Error bounds on the dipole moment μ_z of H₃CBeH

H₃CBeH has C–Be–H′ in that order along the threefold axis z, and one H in the yz plane. It has C–H = 1.11 Å, C–Be = 1.68 Å, Be–H′ = 1.33 Å and ∠HCBe = 112°. Ĥ is the Coulomb Hamiltonian of 10 electrons (4 more are frozen) in 8 orbitals: 3a₁² 1e⁴ 4a₁² 5a₁² of Hartree–Fock (RHF) in cc-pVDZ, and the lowest 3 of the 7 virtual combinations closest to the ANO-RCC-MB space. Its rounded integrals define a finite-basis problem, not the continuum one. Energies are in mEh, with totals counted from E(RHF) = −54.822 Eh. The Fock levels are 3a₁ −907 (52% on C), 1e −525 (54% on C), 4a₁ −470, 5a₁ −427 (48% on C), 2e 147 (96% on Be) and 6a₁ 346 (58% on Be). Percentages are uncertified weights of orbitals on sets of like atoms and, below, of vectors in excitations i → a of the RHF determinant (only the largest are listed).

ψ is the lowest of 616 ¹A′ states (in Cs), and A is the dipole moment μ_z, Σqz over all charges q, about the centre of nuclear charge (in D). Operators are projected on these states. Enclose ⟨A⟩ in ψ from the means E, a and standard deviations σ, Δ of Ĥ, A in trial states φ: configuration interaction truncated by excitation rank. A sharp floor under the second level may be used. Bounds are rounded outwards. Widths are taken from the printed bounds; other table entries, intermediate steps and diagnostics use unrounded values.

As an exception, ratios quoted in the text come from the printed numbers. Bounds on sin θ and the margin after ± are rounded up, and the worst-case cos θ down.

The one-electron matrix of A has the rounded eigenvalues −10.93, −5.31 (×2), −4.48, 0.5, 3.97 (×2), 5.23, and the frozen electrons add −4.50. Filling the unrounded ones from either end with 5 pairs gives A₋ = −55.6 ≤ A ≤ A₊ = 13.9. Shell by shell, RHF gives −4.497 (frozen electrons) + 2×3.488 (3a₁) + 4×3.761 (1e) − 2×7.269 (4a₁) − 2×1.741 (5a₁) ≈ −0.50. The determinant's Δ² = 2×2.77² (5a₁ → 6a₁) + 4×1.37² (1e → 2e) + 2×0.495² (4a₁ → 6a₁) + … ≈ 4.83², and its σ² = 116² is 21% 4a₁² → 2e², 20% 4a₁² → 6a₁² and 20% 5a₁² → 6a₁². The second ¹A′ level (92% 5a₁ → 2e), rounded down, is β = 247. A verified Cholesky factorization of Ĥ − β plus a rank-one term proves that only ψ lies below it (this step needs the whole matrix, and is not timed below).

Write ψ = φ cos θ + χ sin θ, with χ ⊥ φ. Any admixture of levels above β adds to the spread of φ's energy, so (Temple, Eckart) tan θ ≤ σ/(β − E), which for CISD is 20.78/(247 + 11.5): at worst, sin θ = 0.08013 and cos θ = 0.9967. If B ⪰ 0 has mean b in φ, Cauchy–Schwarz gives ⟨B⟩ ≥ ⟨ψ|B|φ⟩²/b ≥ (b cos θ − Δ sin θ)²/b for a positive bracket (Weinhold). Here a = −0.58 and Δ = 4.782. For B = A + 55.6 the bracket is 55.02×0.9967 − 4.782×0.08013 = 54.46, so ⟨A⟩ ≥ −55.6 + 54.46²/55.02 ≈ −1.7. For B = 13.9 − A the bracket is 14.48×0.9967 − 4.782×0.08013 = 14.05, so ⟨A⟩ ≤ 13.9 − 14.05²/14.48 ≈ 0.3. Without Δ, the bound a ± (A₊ − A₋) sin θ = −0.58 ± 5.57 is 5.6 times as wide.

The same steps for each trial state, with the milliseconds taken to find it, give:
φ | dimension | ms | E | σ | a | Δ | sin θ ≤ | lower | upper
RHF | 1 | <0.1 | 0.0 | 116 | −0.50 | 4.83 | 0.425 | −14.1 | 5.6
CISD | 76 | 0.4 | −11.5 | 20.8 | −0.58 | 4.78 | 0.0802 | −1.7 | 0.3
CISDT | 242 | 2 | −11.7 | 10.4 | −0.58 | 4.76 | 0.0403 | −1.05 | −0.17
CISDTQ | 471 | 10 | −11.7 | 0.893 | −0.578 | 4.76 | 0.00346 | −0.612 | −0.544
CISDTQ5 | 586 | 18 | −11.7 | 0.231 | −0.578 | 4.76 | 0.000895 | −0.587 | −0.569

The RHF value, −0.4971, is first excluded by CISDTQ, and CISDTQ5 proves that correlation in this space lowers ⟨A⟩ by 0.071 to 0.090 D. ⟨A⟩ is negative, as CISDT is the first to prove. The width at CISDTQ5 is 22% of 0.0807, the distance from RHF's −0.4971 to the uncertified true −0.5778.

Diagonalization (uncertified) gives E₀ = −11.74 and ⟨A⟩ = −0.5778, and locates the slack. For some of the trial states, the table compares the bound on sin θ that an exact E₀ would allow with the true value, and then shows what the error χ is made of and how much it changes ⟨A⟩:
φ | E − E₀ | Eckart's √((E − E₀)/(β − E₀)) | true sin θ | χ | unsigned cosine of χ and (A − a)φ | linear term, sin 2θ ⟨χ, Aφ⟩ | ⟨A⟩ − a
CISD | 0.27 | 0.033 | 0.014 | 78% triples | 0.022 | 0.0030 | 0.0024
CISDT | 0.057 | 0.015 | 0.0056 | 98% quadruples | 0.0055 | −0.00029 | −0.00029
CISDTQ | 0.00023 | 0.00095 | 0.00027 | 91% 5-fold excitations | 0.0012 | 3.1×10⁻⁶ | 1.4×10⁻⁶
CISDTQ5 | 1.6×10⁻⁵ | 0.00025 | 6.9×10⁻⁵ | 98% 6-fold excitations | 0.0018 | −1.2×10⁻⁶ | −1.3×10⁻⁶

At CISDT, the bound on sin θ is 7.2 times the truth: it allows for an error only 259 above E₀, while the root-mean-square excitation is 1850. For CISDT, (A − a)φ is 95% singles and χ mainly quadruples, and taking the two as parallel overstates the linear term 180-fold.

With CISDTQ5's sin θ ≤ 0.000895, other observables are bounded too:
observable | range | RHF | a | Δ | lower | upper
electron repulsion, Σ1/r_ij over pairs of the 10 active electrons (in Eh) | [12.49, 17.33] | 15.5787 | 15.5332 | 0.740 | 15.5319 | 15.5346
spatial extent, Σr² over the 10 active electrons, about the centre of nuclear charge (in a₀²) | [70.8, 133.4] | 89.714 | 89.662 | 5.94 | 89.651 | 89.673

Varying C–Be, with new orbitals, CISDTQ5 gives:
C–Be | β − E | σ | sin θ ≤ | range | a | Δ | lower | upper
1.50 Å | 279 | 0.299 | 0.00108 | [−51.8, 13] | −0.986 | 4.68 | −0.996 | −0.975
1.68 Å | 259 | 0.231 | 0.000895 | [−55.6, 13.9] | −0.578 | 4.76 | −0.587 | −0.569
2.00 Å | 222 | 0.156 | 0.000701 | [−61.2, 16.9] | −0.044 | 5.01 | −0.052 | −0.037
2.30 Å | 189 | 0.115 | 0.000608 | [−66.4, 19.9] | 0.283 | 5.25 | 0.276 | 0.290
2.70 Å | 153 | 0.0815 | 0.000533 | [−74.2, 23.3] | 0.484 | 5.40 | 0.477 | 0.490

So ⟨A⟩ rises at each step from 1.50 Å to 2.70 Å, and it has opposite signs at 2.00 Å and 2.30 Å.